Free energy of the spin-½ transverse-field Ising antiferromagnet on the trellis lattice at T = 3

The infinite trellis lattice has sites A and B in each cell (x,y). The bonds are A–A(1,0), A–B, A–B(−1,0), A–B(0,−1), B–B(1,0) and their translates, where a bare letter means cell 0. Each site has Pauli matrices X, Y, Z, and H is the sum of XᵢXⱼ over bonds and −(1/2) Zᵢ over sites. Bound f = −T ln tr e^(−H/T) per site.

Bounds are rounded outwards (lower ones down, upper ones up). Gaps and their scale Δ come from the printed numbers, and Δ is rounded up.

Cover the lattice with copies of a tile of N sites. The product of their Gibbs states gives Nf ≤ −T ln tr e^(−H_tile/T) + ⟨cut bonds⟩ (Gibbs–Bogoliubov). For a lower bound, put bonds related by H's symmetries in one class, and divide each coupling in the tile by the share of its class that the tiles keep. H is then the mean of that tiling's symmetric images, and as f is concave in H, Nf is at least the scaled tile's free energy.

The tile 1 = A, 2 = B has these levels.
even number of ↓: on ↑↑, ↓↓, [−1, 1; 1, 1] gives −√2, √2
odd number of ↓: on ↑↓, ↓↑, [0, 1; 1, 0] gives −1, 1
The trace is e^(0.47140) + e^(1/3) + e^(−1/3) + e^(−0.4714) ≈ 4.3385, and the cut bonds average zero, so f ≤ −2.2012. It lacks a class of bond, and so gives no lower bound.

The tile 1 = B(−1,0), 2 = A, 3 = B, 4 = A(1,0), repeated by (2,0) and (0,1), has these levels.
even number of ↓: the characteristic polynomial has the factor E³ − 3E² − 11E − 3, and the levels are −1 − √6, −1.919, −1 (×2), −0.300, 1, −1 + √6, 5.218
odd number of ↓: the characteristic polynomial has the factor E⁴ − 2E³ − 18E² + 4E + 16, and the levels are −3.331, −2, −√2, −0.898, 0, 1.029, √2, 5.200
With them unrounded, the trace is e^(1.15) + e^(1.11) + e^(2/3) + e^(0.64) + e^(0.47) + … ≈ 20.903, so f ≤ −2.2799.

These are the bounds from the most compact tiles found, with times that leave out that search.
N | bonds kept | f ≥ | f ≤ | time
2 | 1 of 5 | – | −2.2012 | <0.01 s
4 | 5 of 10 | – | −2.2799 | <0.01 s
6 | 9 of 15 | – | −2.3085 | 0.01 s
8 | 13 of 20 | – | −2.3230 | 0.02 s
10 | 17 of 25 | −2.6268 | −2.3487 | 0.7 s

Now order the sites by y, then x, then letter. Give each a shield, a few earlier sites, and let h be its bonds to earlier sites plus its field. By strong subadditivity, f is at least the mean over sites of ⟨h⟩ − T[S(site and shield) − S(shield)]. Each term alone is at least −T ln λmax(R), where R is e^(−h/T) traced over the site.
A has the earlier neighbours B(−1,0), A(−1,0), B(0,−1), and R has eigenvalues 2.141 (×6), 3.119 (×2). Its shield then grows by B(1,−1).
B has the earlier neighbours A, B(−1,0), and R has eigenvalues 2.028 (×2), 2.491 (×2). Its shield then grows by B(1,−1), B(2,−1).
So −(3/2) ln(3.119 × 2.491) gives f ≥ −3.08. The Markov entropy decomposition instead minimizes that mean over density matrices that agree wherever their images under H's symmetries overlap, with shields grown to k sites. Its gap to the best tiling's f ≤ −2.3487 is given relative to Δ = 0.399, the most that the best lower bound lets f lie below −T ln 2.
k | unknown averages | f ≥ | gap/Δ | time
2 | 63 | −2.5396 | 48% | 0.2 s
3 | 101 | −2.5357 | 47% | 0.2 s
4 | 412 | −2.4778 | 32% | 0.8 s

These are some uncertified averages in the density matrices that attain those bounds, with a dash where none of them holds the sites.
average | k = 2 | k = 3 | k = 4
⟨XX⟩ on A, A(1,0) | −0.376 | −0.410 | −0.329
⟨XX⟩ on A, B | −0.148 | −0.126 | −0.159
⟨XX⟩ on A, B(0,−1) | −0.444 | −0.419 | −0.388
⟨Z⟩ on A | 0.140 | 0.137 | 0.141
⟨XX⟩ on B(−1,0), B(0,−1) | 0.071 | −0.103 | 0.064
⟨XX⟩ on A(−1,0), B(0,−1) | 0.776 | 0.959 | 0.288
⟨XX⟩ on B(−1,0), B(1,−1) | – | −0.161 | −0.217

With translations as the only lattice symmetry, k = 3 gives −2.5636. For comparison, the high-temperature series −T ln 2 − (11/8)T⁻¹ + T⁻² − (69/64)T⁻³ is no bound. It is set beside the bounds on f here.
T | k = 3 ≥ | tiles ≤ | series
12 | −8.454 | −8.395 | −8.426
6 | −4.415 | −4.306 | −4.365
3 | −2.536 | −2.348 | −2.467
3/2 | −1.787 | −1.495 | −1.831
3/4 | −1.582 | −1.188 | −3.131